Order of two Bloch levels at Y in an orthorhombic lattice with space group Pbcm

A particle in the infinite continuum has H = −∇² + V, with

V = 0.3 C₁ + 0.3 C₂ − 0.3 C₃
C₁ = cos x
C₂ = sin x cos y sin z
C₃ = sin x sin y cos 2z

The coordinates are the phases bᵢ·r of the cell's reciprocal basis, so ∇² = ∂x² + 1.5∂y² + 0.5∂z², with energies in units of ħ²b₁²/2m. Reciprocal vectors G = (h, j, l) have integer entries, and |G|² = h² + 1.5j² + 0.5l².

At Bloch vector k = (0, 1/2, 0), sector A is odd under (x, y, z) → (x, −y + π, z + π) and (x, y, −z + π). Sector B is even under (−x, −y, z + π) and (x, y, −z + π). Bound their lowest levels, E_A and E_B, and Δ = E_B − E_A.

Bounds and percentage ranges are rounded outwards (lower limits down, upper ones up), and each term in a sum's upper bound is rounded up. Percentages and bounds on Δ come from the printed numbers.

Term by term V ≥ −(0.3×1 + 0.3×1 + 0.3×1) = −0.9, and subdividing the cell proves V ≥ v = −0.52.

Sector A has symmetrized waves of kinetic energy 0.875, 1.875, 1.875, …, of which 13 are needed.

function | kinetic energy t | mean square
f₁ = cos(y/2) cos z + sin(y/2) cos z | 0.875 | 1/2
f₂ = cos(x + y/2) cos z − sin(x − y/2) cos z | 1.875 | 1/2
f₃ = sin(x + y/2) cos z + cos(x − y/2) cos z | 1.875 | 1/2
f₄ = sin(x + y/2) sin 2z − cos(x − y/2) sin 2z | 3.375 | 1/2
f₅ = cos(x + y/2) sin 2z + sin(x − y/2) sin 2z | 3.375 | 1/2
f₆ = cos(x + 3y/2) cos z + sin(x − 3y/2) cos z | 4.875 | 1/2
f₇ = sin(x + 3y/2) cos z − cos(x − 3y/2) cos z | 4.875 | 1/2
f₈ = cos(x + y/2) cos 3z − sin(x − y/2) cos 3z | 5.875 | 1/2
f₉ = sin(x + y/2) cos 3z + cos(x − y/2) cos 3z | 5.875 | 1/2
f₁₀ = sin(x + 3y/2) sin 2z + cos(x − 3y/2) sin 2z | 6.375 | 1/2
f₁₁ = cos(x + 3y/2) sin 2z − sin(x − 3y/2) sin 2z | 6.375 | 1/2
f₁₂ = cos(x + 3y/2) cos 3z + sin(x − 3y/2) cos 3z | 8.875 | 1/2
f₁₃ = sin(x + 3y/2) cos 3z − cos(x − 3y/2) cos 3z | 8.875 | 1/2

C₁f₁ = (1/2) f₂ + (1/2) f₃
C₂f₁ = (1/8) f₄ + (1/8) f₅ + (1/8) f₁₀ − (1/8) f₁₁
C₃f₁ = −(1/8) f₂ + (1/8) f₃ − (1/8) f₆ − (1/8) f₇ − (1/8) f₈ + (1/8) f₉ − (1/8) f₁₂ − (1/8) f₁₃
Vf₁ = 0.1875 f₂ + 0.1125 f₃ + 0.0375 f₄ + 0.0375 f₅ + 0.0375 f₆ + 0.0375 f₇ + 0.0375 f₈ − 0.0375 f₉ + 0.0375 f₁₀ − 0.0375 f₁₁ + 0.0375 f₁₂ + 0.0375 f₁₃

So f₁ has energy θ = 0.875, and squared couplings (after normalization) w₂ = 0.1875² = 9/256, w₃ = 0.1125² = 81/6400, w₄ = 0.0375² = 9/6400, w₅ = 0.0375² = 9/6400, w₆ = 0.0375² = 9/6400, w₇ = 0.0375² = 9/6400, w₈ = 0.0375² = 9/6400, w₉ = 0.0375² = 9/6400, w₁₀ = 0.0375² = 9/6400, w₁₁ = 0.0375² = 9/6400, w₁₂ = 0.0375² = 9/6400 and w₁₃ = 0.0375² = 9/6400. Orthogonal to f₁, H ≥ t + v ≥ 1.875 − 0.52 = 1.355. By the Schur complement, any E below 1.355 with Σ w/(t + v − E) ≤ θ − E is a lower bound. At E = 0.786 the sum is 0.0478125/0.569 + 0.0028125/2.069 + 0.0028125/3.569 + 0.0028125/4.569 + 0.0028125/5.069 + 0.0028125/7.569 ≤ 0.0841 + 0.0014 + 0.0008 + 0.0007 + 0.0006 + 0.0004 = 0.0880, and θ − E = 0.089, so E_A ≥ 0.786. Temple's inequality, with variance Σw = 0.061875 and the second level at least 1.355, gives 0.875 − 0.061875/0.48 ≥ 0.746. V averages 0 in f₂, so f₁ + u f₂ has energy (0.875 + 0.375 u + 1.875 u²)/(1 + u²), and u = −0.18 gives E_A ≤ 0.842.

Sector B starts at t = 0.375, 0.875, 1.375, …, of which eleven are needed.

function | t | mean square
g₁ = cos(y/2) | 0.375 | 1/2
g₂ = cos(x + y/2) | 1.375 | 1/2
g₃ = cos(x − y/2) | 1.375 | 1/2
g₄ = sin(x + y/2) sin z | 1.875 | 1/4
g₅ = sin(x − y/2) sin z | 1.875 | 1/4
g₆ = cos(x + y/2) cos 2z | 3.375 | 1/4
g₇ = cos(x − y/2) cos 2z | 3.375 | 1/4
g₈ = sin(x + 3y/2) sin z | 4.875 | 1/4
g₉ = sin(x − 3y/2) sin z | 4.875 | 1/4
g₁₀ = cos(x + 3y/2) cos 2z | 6.375 | 1/4
g₁₁ = cos(x − 3y/2) cos 2z | 6.375 | 1/4

C₁g₁ = (1/2) g₂ + (1/2) g₃
C₂g₁ = (1/4) g₄ + (1/4) g₅ + (1/4) g₈ + (1/4) g₉
C₃g₁ = −(1/4) g₆ + (1/4) g₇ − (1/4) g₁₀ + (1/4) g₁₁
Vg₁ = 0.15 g₂ + 0.15 g₃ + 0.075 g₄ + 0.075 g₅ + 0.075 g₆ − 0.075 g₇ + 0.075 g₈ + 0.075 g₉ + 0.075 g₁₀ − 0.075 g₁₁

Here θ = 0.375, and w₂ = 0.15² = 0.0225, w₃ = 0.15² = 0.0225, w₄ = 0.075²/2 = 0.0028125, w₅ = 0.075²/2 = 0.0028125, w₆ = 0.075²/2 = 0.0028125, w₇ = 0.075²/2 = 0.0028125, w₈ = 0.075²/2 = 0.0028125, w₉ = 0.075²/2 = 0.0028125, w₁₀ = 0.075²/2 = 0.0028125 and w₁₁ = 0.075²/2 = 0.0028125. E must stay below 0.875 − 0.52 = 0.355. At E = 0.285 the sum is 0.045/0.57 + 0.005625/1.07 + 0.005625/2.57 + 0.005625/4.07 + 0.005625/5.57 ≤ 0.0790 + 0.0053 + 0.0022 + 0.0014 + 0.0011 = 0.0890, and θ − E = 0.09, so E_B ≥ 0.285. Temple fails, as 0.355 ≤ θ. V averages 0 in g₂, so g₁ + u g₂ has energy (0.375 + 0.3 u + 1.375 u²)/(1 + u²), and u = −0.15 gives E_B ≤ 0.353.

So far −0.557 ≤ Δ ≤ −0.433, which already puts B lower. Now let P project on a sector's n functions of least kinetic energy, listed above or not. Ritz's upper bound ignores the rest. Schur's lower bound keeps the couplings to them, but lowers V to −0.52 among them. Aronszajn's lowers W = V + 0.52 ≥ 0 to WP(PWP)⁻¹PW, and also bounds the second level, which Temple's inequality needs.

sector | n | Ritz (upper) | Schur | Aronszajn | Temple | (upper − best lower)/splitting | time
A | 1 | 0.875 | 0.787 | 0.798 | 0.746 | 15% | 2 ms
A | 3 | 0.8293 | 0.8253 | 0.8254 | 0.8141 | 0.78% | 2 ms
A | 7 | 0.8283 | 0.8256 | 0.8256 | 0.8164 | 0.54% | 2 ms
A | 19 | 0.82629 | 0.82589 | 0.82589 | 0.82336 | 0.080% | 3 ms
A | 42 | 0.82591570 | 0.82591517 | 0.82591517 | 0.82590857 | 0.00011% | 6 ms
B | 1 | 0.375 | 0.286 | 0.297 | no bound | 16% | 4 ms
B | 4 | 0.3319 | 0.3218 | 0.3221 | 0.2816 | 2.0% | 4 ms
B | 10 | 0.3266 | 0.3239 | 0.3239 | 0.3014 | 0.54% | 5 ms
B | 23 | 0.3252 | 0.3241 | 0.3241 | 0.3131 | 0.22% | 6 ms
B | 51 | 0.3242171 | 0.3242154 | 0.3242154 | 0.3241779 | 0.00034% | 10 ms

Hence −0.50170030 ≤ Δ ≤ −0.50169807, and B is lower. Among all the levels at this k (uncertified), E_A is shared by bands 5 and 6 and E_B is shared by bands 1 and 2.

First-order perturbation theory gives Δ = −0.5. Second order gives 0.875 − 0.0478125/1 − 0.0028125/2.5 − 0.0028125/4 − 0.0028125/5 − 0.0028125/5.5 − 0.0028125/8 ≈ 0.8239339 for A, which is provably too low, by 0.39% to 0.40% of |Δ|. For B it gives 0.375 − 0.045/1 − 0.005625/1.5 − 0.005625/3 − 0.005625/4.5 − 0.005625/6 ≈ 0.3221875, which is provably too low, by about 0.40% of |Δ|.

Against E_B ≈ 0.324215 (from a more precise calculation), at n = 10 the Ritz value, 0.326593, is 0.002378 too high and the Schur bound, 0.323934, is 0.000281 too low. The omitted part of the state has mean kinetic energy 5.4 and mean potential 0.005 (uncertified), where the bound assumes −0.52. Giving every omitted function the least of their kinetic energies, 3.875, makes the Schur bound 0.322548, which multiplies its error by 5.9. Using the floor −0.9 instead makes the Schur bound 0.323686, which multiplies its error by 1.9.